At which order in the interaction does each density-matrix bound fail? H₃SiF with Si–F at 3.2 Å, (8e, 8o)

The model geometry is C3v, with these bond lengths in Å: Si–F 1.62; each Si–H 1.49. Angle: H1–Si–H2 110°. From there Si–F is set to 3.2 Å, the pieces moving rigidly. H is the Coulomb Hamiltonian of 8 electrons in the 8 active orbitals of a ¹A′ CASSCF/cc-pVDZ solution, with 9 inner orbitals (7 a′, 2 a″) kept full. The orbitals listed are the canonical Hartree–Fock orbitals of this H. This finite model is defined by its integrals in double precision, and its lower bounds say nothing about the continuum.

Orbitals (Cs labels; main atomic weights):
1 (a′): σ(Si–H); Si 3s 54%, H 1s 43%
2 (a′): σ(Si–H1); Si 3p 42%, H1 1s 38%
3 (a″): σ(Si–H2, Si–H3); H2/H3 1s 56%, Si 3p 42%
4 (a′): σ(Si–F); F 2p 73%, Si 3p 24%
5 (a′): σ*(Si–F); Si 3p 55%, F 2p 27%
6 (a′): σ*(Si–H); H 1s 48%, Si 3s 32%
7 (a′): σ*(Si–H1); Si 3p 53%, H1 1s 28%
8 (a″): σ*(Si–H2, Si–H3); Si 3p 53%, H2/H3 1s 42%

The determinant Φ with occupations |22220000⟩ lies at −389.8857 hartree. E is H's lowest singlet eigenvalue, in millihartree (mEh) from there, and −E will be called the correlation energy. Now let F be Φ's Fock operator and H(λ) = F + λ(H − F), with integrals again in double precision. E(λ) is its lowest singlet eigenvalue minus ⟨Φ|H(λ)|Φ⟩. How do the lower bounds on E(λ)/λ² depend on λ?

Energy bounds are rounded outwards (lower ones down, upper ones up). The gaps and percentages that follow come from the printed numbers.

⟨H⟩ is linear in the one- and two-electron density matrices (the moments), so its minimum under conditions that every state obeys is a lower bound, here certified in interval arithmetic. The minimizing moments are called the optimum. With annihilators a, occupations n = a†a and their total N, ⟨B†B⟩ ≥ 0 for any linear combination B of monomials aa (D), a†a† (Q) or a†a (G). For aaa (T1) or a†aa (T2), the three-electron terms cancel in ⟨B†B + BB†⟩ ≥ 0. The moments are spin-invariant, and obey the sum rules ⟨X(N − 8)⟩ = ⟨XS_z⟩ = 0 for X = 1 or a†a.

The orbital energies are −770, −546, −546, −341, −28, 424, 492, 492 mEh. As λ → 0, E/λ² tends to the MP2 energy. In it, moving electrons i,j → a,b gives −c(x² + y² − xy)/Δ, with the repulsion integrals x = (i,a|j,b) and y = (i,b|j,a), the rise Δ in orbital energies, and c = 1, 2 or 4 orderings of the indices. The largest terms are:
4,4 → 5,5: (4,5|4,5) = 198, so −198²/626 = −62.6
2,2 → 7,7: (2,7|2,7) = 78, so −78²/2076 = −2.9
3,3 → 8,8: (3,8|3,8) = 78, so −78²/2076 = −2.9
1,3 → 6,8: (1,6|3,8) = −43 and (1,8|3,6) = −35, so −4×(43² + 35² − 43×35)/2232 = −2.8
1,2 → 6,7: (1,6|2,7) = −43 and (1,7|2,6) = −35, so −4×(43² + 35² − 43×35)/2232 = −2.8
2,3 → 6,8: (2,6|3,8) = −32 and (2,8|3,6) = −32, so −4×(32² + 32² − 32×32)/2008 = −2.0
3,3 → 6,6: (3,6|3,6) = 59, so −59²/1940 = −1.8
From unrounded integrals, all terms add up to −94.65 (uncertified).

Bounds on E/λ², from above by the numerically exact full-CI state Ψ, with each gap as a share of that correlation energy. Pauli caps each spin orbital at one electron, and – was not solved.
λ | weight of Φ | upper | D+Pauli | DQ | DG | DQG | DQG+T1 | DQG+T1+T2
1/32 | 0.99988 | −95.881 | −45547 (47404%) | −182.9 (91%) | −104.51 (9.0%) | −102.37 (6.8%) | −97.409 (1.6%) | –
1/16 | 0.99952 | −97.170 | −23199 (23775%) | −183.1 (88%) | −105.93 (9.0%) | −103.73 (6.8%) | −98.694 (1.6%) | –
1/8 | 0.9979 | −99.9253 | −11999 (11908%) | −183.8 (84%) | −108.98 (9.1%) | −106.67 (6.7%) | −101.445 (1.5%) | −99.9260 (0.00070%)
1/4 | 0.9904 | −106.2214 | −6356 (5884%) | −186.5 (76%) | −116.04 (9.2%) | −113.41 (6.8%) | −107.767 (1.5%) | −106.2247 (0.0031%)
1/2 | 0.9461 | −122.4589 | −3489 (2749%) | −197.4 (61%) | −134.65 (10%) | −130.86 (6.9%) | −124.199 (1.4%) | −122.4786 (0.016%)
1 | 0.664 | −164.6549 | −2005 (1118%) | −241.7 (47%) | −188.3 (14%) | −175.94 (6.9%) | −167.11 (1.5%) | −164.8003 (0.088%)
2 | 0.146 | −223.53 | −1228 (449%) | −701 (214%) | −264.7 (18%) | −246.9 (10%) | −233.23 (4.3%) | −226.21 (1.2%)
−1/2 | 0.9772 | −80.5965 | −5988 (7330%) | −226.0 (180%) | −88.14 (9.4%) | −86.40 (7.2%) | −82.304 (2.1%) | −80.6031 (0.0082%)
−1 | 0.914 | −72.7431 | −3371 (4534%) | −1137 (1463%) | −79.86 (9.8%) | −78.20 (7.5%) | −74.741 (2.7%) | −72.7684 (0.035%)
seconds at λ = 1 | – | – | 0.2 | 0.2 | 0.3 | 0.4 | 0.9 | 5.7

If a gap in E goes as λᵖ, then doubling λ multiplies the gap in E/λ² by 2ᵖ⁻².
conditions | λ | p
D+Pauli | 1/32 to 1/16 | 2 + log₂(23101.83/45451.119) = 1.0
DQ | 1/32 to 1/16 | 2 + log₂(85.93/87.019) = 2.0
DG | 1/32 to 1/16 | 2 + log₂(8.76/8.629) = 2.0
DQG | 1/32 to 1/16 | 2 + log₂(6.56/6.489) = 2.0
DQG+T1 | 1/32 to 1/16 | 2 + log₂(1.524/1.528) = 2.0
DQG+T1+T2 | 1/4 to 1/2 | 2 + log₂(0.0197/0.0033) = 4.6
To judge by these couplings: D+Pauli fails already at first order; DQ, DG, DQG and DQG+T1 get the second-order (MP2) term wrong; DQG+T1+T2 has an error that falls much faster than λ².

An eigenvalue is the least value of a condition's mean square over B with coefficients of norm 1. These are uncertified, like the moments below (– if above −10⁻⁵).
λ | 1/8 | 1/4 | 1/2 | 1 | 2 | −1/2 | −1
G at the DQ optimum | −0.0088 | −0.034 | −0.13 | −0.53 | −2.1 | −0.13 | −3.0
T1 at the DQG optimum | −0.00006 | −0.00027 | −0.0014 | −0.0099 | −0.087 | −0.00069 | −0.0022
T2 at the DQG optimum | −0.00010 | −0.00045 | −0.0024 | −0.016 | −0.13 | −0.0011 | −0.0034

At λ = 1/4, the DQ optimum violates G, for example on orbitals 2 [σ(Si–H1)], 4 [σ(Si–F)], 5 [σ*(Si–F)] and 7 [σ*(Si–H1)]. Take B₁ = a†₅↑a₄↑, B₂ = a†₄↓a₅↓ and B₃ = a†₂↑a₇↑.
rounded mean of | Ψ | DQ
B₁†B₁ = n₄↑(1−n₅↑) = n₄↑ − n₄↑n₅↑ | 0.9915 | 0.9928
B₂†B₂ = (1−n₄↓)n₅↓ = n₅↓ − n₄↓n₅↓ | 0.0083 | 0.0071
B₃†B₃ = (1−n₂↑)n₇↑ = n₇↑ − n₂↑n₇↑ | 0.0002 | 0.0011
B₁†B₂ = a†₄↑a₅↑a†₄↓a₅↓ = a†₄↑a†₄↓a₅↓a₅↑ | −0.0895 | −0.0899
B₁†B₃ = a†₄↑a₅↑a†₂↑a₇↑ = −a†₂↑a†₄↑a₇↑a₅↑ | −0.0016 | −0.0354
B₂†B₃ = a†₅↓a₄↓a†₂↑a₇↑ = −a†₂↑a†₅↓a₇↑a₄↓ | 0.0002 | −0.0001
For B = B₁ + 6B₂ + 5B₃, the last column gives ⟨B†B⟩ = 0.9928 + 36×0.0071 + 25×0.0011 − 12×0.0899 − 10×0.0354 − 60×0.0001 = −0.1629, against 0.2173 in Ψ.

At λ = 1/4, the DQG optimum violates T1, for example on orbitals 1 [σ(Si–H)], 4 [σ(Si–F)], 5 [σ*(Si–F)] and 7 [σ*(Si–H1)]. Take B₁ = a₇↓a₅↑a₄↑ and B₂ = a₇↓a₅↑a₁↑ (braces are anticommutators).
rounded mean of | Ψ | DQG
{B₁†, B₁} = n₄↑n₅↑n₇↓ + (1−n₄↑)(1−n₅↑)(1−n₇↓) = 1 − n₄↑ − n₅↑ − n₇↓ + n₄↑n₅↑ + n₄↑n₇↓ + n₅↑n₇↓ | 0.00006 | 0.00005
{B₂†, B₂} = n₁↑n₅↑n₇↓ + (1−n₁↑)(1−n₅↑)(1−n₇↓) | 0.00017 | 0.00002
{B₁†, B₂} = [n₅↑n₇↓ − (1−n₅↑)(1−n₇↓)]a†₄↑a₁↑ = −(1 − n₅↑ − n₇↓)a†₄↑a₁↑ | 0.00005 | 0.00008
In the last column the cross term's size exceeds the Cauchy–Schwarz limit √(0.00005×0.00002) = 0.00003. For B = B₁ − B₂, ⟨B†B + BB†⟩ = 0.00005 + 0.00002 − 2×0.00008 = −0.00009, against 0.00013 in Ψ.

At λ = 1/4, the DQG optimum violates T2, for example on orbitals 1 [σ(Si–H)], 4 [σ(Si–F)] and 5 [σ*(Si–F)]. Take B₁ = a†₄↓a₅↑a₁↑ and B₂ = a†₁↓a₅↑a₄↑.
rounded mean of | Ψ | DQG
{B₁†, B₁} = n₁↑(1−n₄↓)n₅↑ + (1−n₁↑)n₄↓(1−n₅↑) = n₄↓ − n₁↑n₄↓ + n₁↑n₅↑ − n₄↓n₅↑ | 0.00829 | 0.00809
{B₂†, B₂} = (1−n₁↓)n₄↑n₅↑ + n₁↓(1−n₄↑)(1−n₅↑) | 0.00007 | 0.00001
{B₁†, B₂} = −[n₅↑ + (1−n₅↑)]a†₁↑a†₁↓a₄↓a₄↑ = −a†₁↑a†₁↓a₄↓a₄↑ | −0.00050 | −0.00083
In the last column the cross term's size exceeds the Cauchy–Schwarz limit √(0.00809×0.00001) = 0.00028. For B = B₁ + 7B₂, ⟨B†B + BB†⟩ = 0.00809 + 49×0.00001 − 14×0.00083 = −0.00304, against 0.00472 in Ψ.

At λ = 2, the DQ optimum violates G, for example on orbitals 3 [σ(Si–H2, Si–H3)] and 8 [σ*(Si–H2, Si–H3)]. Take B₁ = a†₈↓a₃↓ and B₂ = a†₃↑a₈↑.
rounded mean of | Ψ | DQ
B₁†B₁ = n₃↓(1−n₈↓) = n₃↓ − n₃↓n₈↓ | 0.741 | −0.202
B₂†B₂ = (1−n₃↑)n₈↑ = n₈↑ − n₃↑n₈↑ | 0.113 | −0.202
B₁†B₂ = a†₃↓a₈↓a†₃↑a₈↑ = a†₃↑a†₃↓a₈↓a₈↑ | −0.221 | −0.536
The last column's −0.202 for B₁ is already impossible, and the cross term makes it worse. For B = B₁ + B₂, ⟨B†B⟩ = −0.202 − 0.202 − 2×0.536 = −1.476, against 0.412 in Ψ.

At λ = −1, the DG optimum violates Q, for example on orbitals 1 [σ(Si–H)], 4 [σ(Si–F)] and 5 [σ*(Si–F)]. Take B₁ = a†₅↑a†₅↓, B₂ = a†₄↑a†₄↓ and B₃ = a†₁↑a†₁↓.
rounded mean of | Ψ | DG
B₁†B₁ = (1−n₅↑)(1−n₅↓) = 1 − n₅↑ − n₅↓ + n₅↑n₅↓ | 0.9208 | 0.9210
B₂†B₂ = (1−n₄↑)(1−n₄↓) = 1 − n₄↑ − n₄↓ + n₄↑n₄↓ | 0.0558 | 0.0576
B₃†B₃ = (1−n₁↑)(1−n₁↓) = 1 − n₁↑ − n₁↓ + n₁↑n₁↓ | 0.0011 | 0.0026
B₁†B₂ = a₅↓a₅↑a†₄↑a†₄↓ = a†₄↑a†₄↓a₅↓a₅↑ | 0.2254 | 0.2269
B₁†B₃ = a₅↓a₅↑a†₁↑a†₁↓ = a†₁↑a†₁↓a₅↓a₅↑ | 0.0171 | 0.0256
B₂†B₃ = a₄↓a₄↑a†₁↑a†₁↓ = a†₁↑a†₁↓a₄↓a₄↑ | 0.0046 | 0.0018
For B = B₁ − 4B₂ − 4B₃, the last column gives ⟨B†B⟩ = 0.9210 + 16×0.0576 + 16×0.0026 − 8×0.2269 − 8×0.0256 + 32×0.0018 = −0.0782, against 0.0384 in Ψ.

The DQ gap is 3.3 times the DG gap with repulsion (λ = 1), and 150 times it with attraction (λ = −1).